Bounds from concavity in the mass-imbalanced Hubbard model on the plaquette ladder at n = 3/4

Spin-½ electrons move on an infinite one-dimensional lattice with sites A, B, C and D in each cell. Each cell's bonds, with the far end's cell offset in brackets, are of three types:
  α (in plaquettes): A–B, C–D, with t↑ = 1, t↓ = 0.4
  β (in plaquettes): A–C, B–D, with t↑ = 1, t↓ = 0.4
  γ (between plaquettes): B–A(1), D–C(1), with t↑ = 0.8, t↓ = 0.32
Each site has three bonds.

  H = Σ_bonds [−t↑ T↑_ij − t↓ T↓_ij] + Σ_sites U d_i,

with T↑_ij = c†_i↑ c_j↑ + h.c., T↓_ij = c†_i↓ c_j↓ + h.c., n_i = n_i↑ + n_i↓ and d_i = n_i↑ n_i↓. Here U = 10. There are n = 3/4 electrons per site, or 3 per cell, with any magnetization, and e is the ground-state energy per site. What do energy bounds at other values of U prove about w = ⟨∂H/∂U⟩ per site, in any ground state at U = 10?

Bounds on e and w are rounded outwards (lower ones down, upper ones up), and a tiny safety margin can shift even round values. Gaps come from the printed numbers.

Here w = ⟨d_i⟩, averaged over equivalent terms. The ground state at U = 10 is a trial state at any other U, so e(U) ≤ e(10) + (U − 10)w. A lower bound at a larger U therefore limits w from below, and one at a smaller U from above.

Lower bounds come from Anderson's argument. In a symmetry-averaged state equivalent terms have equal means, so one cell of H − μ Σ n_i has the same mean as any cluster operator h with the same total coefficient for each type of term. That mean is at least the lowest level of h over all particle numbers. All sites are equivalent. The coefficients are optimized on the sites A0 B0 D0 A1, and then on A0 B0 C0 D0 A1 B1 C1 D1, there with T_ij and S_i·S_j allowed on further pairs (T_ij = Σ_σ (c†_iσ c_jσ + h.c.) and S_i the spin at i), in 9 s a point. Sites are named by position, so B1 is site B of cell 1. Upper bounds are from matrix-product states of bond dimension up to 56. The gap between the two is given relative to the energy that the upper bound gains over uncorrelated sites, filled at random so as to minimize just the on-site terms. These have energy 0.

At U = 10, with sites numbered from 1 as listed, the coefficients on four sites, at μ = 1.15, round to
  h = −0.8 T↓_12 − 0.8 T↓_23 − 0.64 T↓_24 − 2 T↑_12 − 2 T↑_23 − 1.6 T↑_24 + 5.95 d_1 + 23.02 d_2 + 5.95 d_3 + 5.08 d_4 − 0.43 n_1 − 3.6 n_2 − 0.43 n_3 − 0.14 n_4.
With 0, 1, 2, … electrons the lowest levels are about 0.00, −5.61, −6.13, −6.257, −5.89, −0.96, 4.37, 10.66, 30.80. The proved minimum gives e ≥ [−6.2573 + 1.15 × 3]/4 ≥ −0.7019. A separate certificate, not shown, has less rounded coefficients, and its own minimum over all particle numbers gives −0.7018.

At U = 20, the coefficients on four sites, at μ = 1.11, round to
  h = −0.8 T↓_12 − 0.8 T↓_23 − 0.64 T↓_24 − 2 T↑_12 − 2 T↑_23 − 1.6 T↑_24 + 20 d_1 + 20 d_2 + 20 d_3 + 20 d_4 − 0.31 n_1 − 3.91 n_2 − 0.31 n_3 + 0.09 n_4.
The levels are about 0.00, −5.80, −6.111, −6.130, −5.24, 9.76, 29.45, 49.43, 71.12. The proved minimum gives e ≥ [−6.1301 + 1.11 × 3]/4 ≥ −0.7001.

The table's other lower bounds, including all those on 8 sites, come from separate certificates that are not shown. Unless stated otherwise, what follows uses the better lower bound in each row.
U | lower bound, 4 sites | lower bound, 8 sites | upper bound | gap
0 | −1.1077 | −0.9445 | – | –
2.5 | −0.8722 | −0.7085 | – | –
5 | −0.7714 | −0.6142 | −0.5606 | 9.6%
7.5 | −0.7256 | −0.5813 | – | –
10 | −0.7018 | −0.5702 | −0.5419 | 5.2%
15 | −0.7001 | −0.5702 | – | –
20 | −0.7001 | −0.5702 | −0.5419 | 5.2%
30 | −0.7001 | −0.5702 | – | –
40 | −0.7001 | −0.5702 | – | –

The chords from U = 10 are:
  to 0: w ≤ (−0.5419 + 0.9445)/10 ≤ 0.041
  to 2.5: w ≤ (−0.5419 + 0.7085)/7.5 ≤ 0.023
  to 5: w ≤ (−0.5419 + 0.6142)/5 ≤ 0.015
  to 7.5: w ≤ (−0.5419 + 0.5813)/2.5 ≤ 0.016
  to 15: w ≥ (−0.5702 + 0.5419)/5 ≥ −0.006
  to 20: w ≥ (−0.5702 + 0.5419)/10 ≥ −0.003
  to 30: w ≥ (−0.5702 + 0.5419)/20 ≥ −0.002
  to 40: w ≥ (−0.5702 + 0.5419)/30 ≥ −0.001
So −0.001 ≤ w ≤ 0.015, from U = 40 and 5. The trial state has 0.000 (uncertified). With four sites the range is −0.006 to 0.045. The short chord to 15 is not the best, and over so small a step the gap 0.0283 amounts to 0.0057 in w. The lower limit adds nothing to the obvious w ≥ 0.

At U = 5 the best chords go to 40 and 2.5: w ≥ (−0.5702 + 0.5606)/35 ≥ −0.001 and w ≤ (−0.5606 + 0.7085)/2.5 ≤ 0.060, against 0.013 in the trial state.
At U = 20 the best chords go to 40 and 10: w ≥ (−0.5702 + 0.5419)/20 ≥ −0.002 and w ≤ (−0.5419 + 0.5702)/10 ≤ 0.003, against 0.000 in the trial state.
These two ranges overlap, so they do not prove that w changes at all. Concavity also fills in the table: e(12.5) is at least the average of −0.5702 and −0.5702, so at least −0.5702, and at most −0.5419 + 2.5 × (0.015) ≤ −0.5044.